Lower bounds from smaller clusters, for charges (−1, −1, −1, −2, +5) of masses (10, 3, 3, 3, 1)

Five point charges move in continuous three-dimensional space, with H = Σ pᵢ²/2mᵢ + Σᵢ<ⱼ qᵢqⱼ/rᵢⱼ and ħ = 1. Particles 1 to 5 have charges −1, −1, −1, −2, +5 and masses 10, 3, 3, 3, 1. E is the bottom of the spectrum, at zero total momentum, with identical particles symmetric in space. Labels such as 15 name groups of particles. Bound E by splitting H.

Bounds are rounded outwards (lower ones down, upper ones up). Gaps, and percentages of them, come from the printed numbers.

If H is split into pieces, E is at least the sum of their ground energies. An attraction −g/r with kinetic energy νk²/2, where the momentum k is conjugate to the separation, has the ground energy −g²/(2ν). An isolated pair has ν = 1/mᵢ + 1/mⱼ:
attracting pairs | g | ν | energy alone
15 | 5 | 1.1 | −11.36
25, 35 | 5 | 4/3 | −9.375
45 | 10 | 4/3 | −37.5

Drop the repulsions (12, 13, 14, 23, 24, 34) and divide each particle's kinetic energy equally among its attractions. Rounded down, the pairs get ν₁₅ = 0.35; ν₂₅ = ν₃₅ = ν₄₅ = 7/12, so E ≥ −½[25/0.35 + 2 × 25/(7/12) + 100/(7/12)] ≥ −164.29. Better, particle 5 gives 0.32 to 15, 0.08 to 25, 0.09 to 35 and 0.51 to 45. Then ν₁₅ = 0.42; ν₂₅ = 0.4133; ν₃₅ = 0.4233; ν₄₅ = 0.8433, and E ≥ −½[25/0.42 + 25/0.4133 + 25/0.4233 + 100/0.8433] ≥ −148.83.

At zero total momentum p₁ can be eliminated, and any combination Σcₙpₙ with cⱼ − cᵢ = 1 (and c₁ = 0) is conjugate to the separation of i and j. A semidefinite program picks
k₁₅ = 0.436p₂ + 0.436p₃ + 0.553p₄ + p₅, ν₁₅ = 0.599
k₂₅ = −0.648p₂ + 0.015p₃ + 0.079p₄ + 0.352p₅, ν₂₅ = 0.758
k₃₅ = 0.015p₂ − 0.648p₃ + 0.079p₄ + 0.352p₅, ν₃₅ = 0.758
k₄₅ = 0.013p₂ + 0.013p₃ − 0.468p₄ + 0.532p₅, ν₄₅ = 1.098
To three decimals, Σνk² is 0.433p₂² + 0.433p₃² + 0.433p₄² + 1.098p₅² + 0.199p₂·p₃ + 0.2p₂·p₄ + 0.2p₂·p₅ + 0.2p₃·p₄ + 0.2p₃·p₅ + 0.2p₄·p₅, and twice the kinetic energy is 0.433p₂² + 0.433p₃² + 0.433p₄² + 1.1p₅² + 0.2p₂·p₃ + 0.2p₂·p₄ + 0.2p₂·p₅ + 0.2p₃·p₄ + 0.2p₃·p₅ + 0.2p₄·p₅. Unrounded, the latter minus the former is positive semidefinite. So E ≥ −½[25/0.599 + 2 × 25/0.758 + 100/1.098] ≥ −99.39.

A triple can also keep part of a repulsion. Each takes a positive part of the kinetic form, which fixes its three ν (rounded here, with their shares of the isolated values; the rest of each is spent in triples that lack that pair). Its energy is at least inf (hφ)/φ for its Hamiltonian h and any φ > 0 (Barta). Here log φ is a polynomial of 255 terms in compactified distances, and Bernstein expansions verify the infimum. With optimized shares:
125 (and likewise 135): potential −1.025/r₁₅ − 1.45/r₂₅ + 1/r₁₂, with ν₁₅ = 0.1735 (16%), ν₂₅ = 0.3058 (23%), ν₁₂ = 0.0670 (15%). Its pair 25 alone would have −3.438, and the triple is above −4.109.
145: potential −2.95/r₁₅ − 4.5/r₄₅ + 2/r₁₄, with ν₁₅ = 0.5135 (47%), ν₄₅ = 0.5912 (44%), ν₁₄ = 0.1111 (26%). Its pair 45 alone would have −17.13, and the triple is above −20.515.
235: potential −1.05/r₂₅ − 1.05/r₃₅ + 1/r₂₃, with ν₂₅ = 0.2145 (16%), ν₃₅ = 0.2145 (16%), ν₂₃ = 0.0802 (12%). Its pair 25 alone would have −2.570, and the triple is above −2.869.
245 (and likewise 345): potential −2.5/r₂₅ − 2.75/r₄₅ + 2/r₂₄, with ν₂₅ = 0.4466 (33%), ν₄₅ = 0.3501 (26%), ν₂₄ = 0.1358 (20%). Its pair 45 alone would have −10.80, and the triple is above −11.942.
So E ≥ −2 × 4.109 − 20.515 − 2.869 − 2 × 11.942 ≥ −55.49.

From above, 300 correlated Gaussians give E ≤ −52.64, in ball arithmetic. Relative to that energy:
pieces | E ≥ | gap | seconds
pairs, equal shares | −164.29 | 212% | –
pairs, tuned shares | −148.83 | 183% | –
pairs, mixed momenta | −99.39 | 89% | 0.02
triples | −55.49 | 5.4% | 91
Thus −55.49 ≤ E ≤ −52.64, from the row for triples. Triples close 94% of the gap that pairs leave.

The rest is uncertified. The triples' own trial energies add up to −55.31, so up to about 6.3% of their gap comes from bounding them, and the rest from the splitting. With the repulsions dropped, the best triples would give about −96.6. In the Gaussian state the repulsion is 5.50 (12, 13), 9.06 (14), 2.04 (23) and 11.7 (24, 34), or 61% of the pairs' gap of 46.75. Each triple's mean in that state exceeds its bound. The last column is the loss, relative to |E|, of the best splitting without that triple and its copies.
triple | mean | excess, over all copies | loss without it
125 (×2) | −3.692 | 0.834 | 12%
145 | −19.912 | 0.603 | 21%
235 | −2.508 | 0.361 | 4.2%
245 (×2) | −11.418 | 1.048 | 29%

The relaxations' optimal ⟨1/r⟩, beside the Gaussian state's:
pairs | coupling | pairs' optimum | triples' optimum | Gaussians
12, 13 | +1 | dropped | 2.6 | 2.75
14 | +2 | dropped | 4.3 | 4.53
15 | −5 | 8.35 | 5.4 | 5.15
23 | +1 | dropped | 1.9 | 2.04
24, 34 | +2 | dropped | 2.9 | 2.93
25, 35 | −5 | 6.60 | 3.7 | 3.19
45 | −10 | 9.11 | 7.4 | 7.59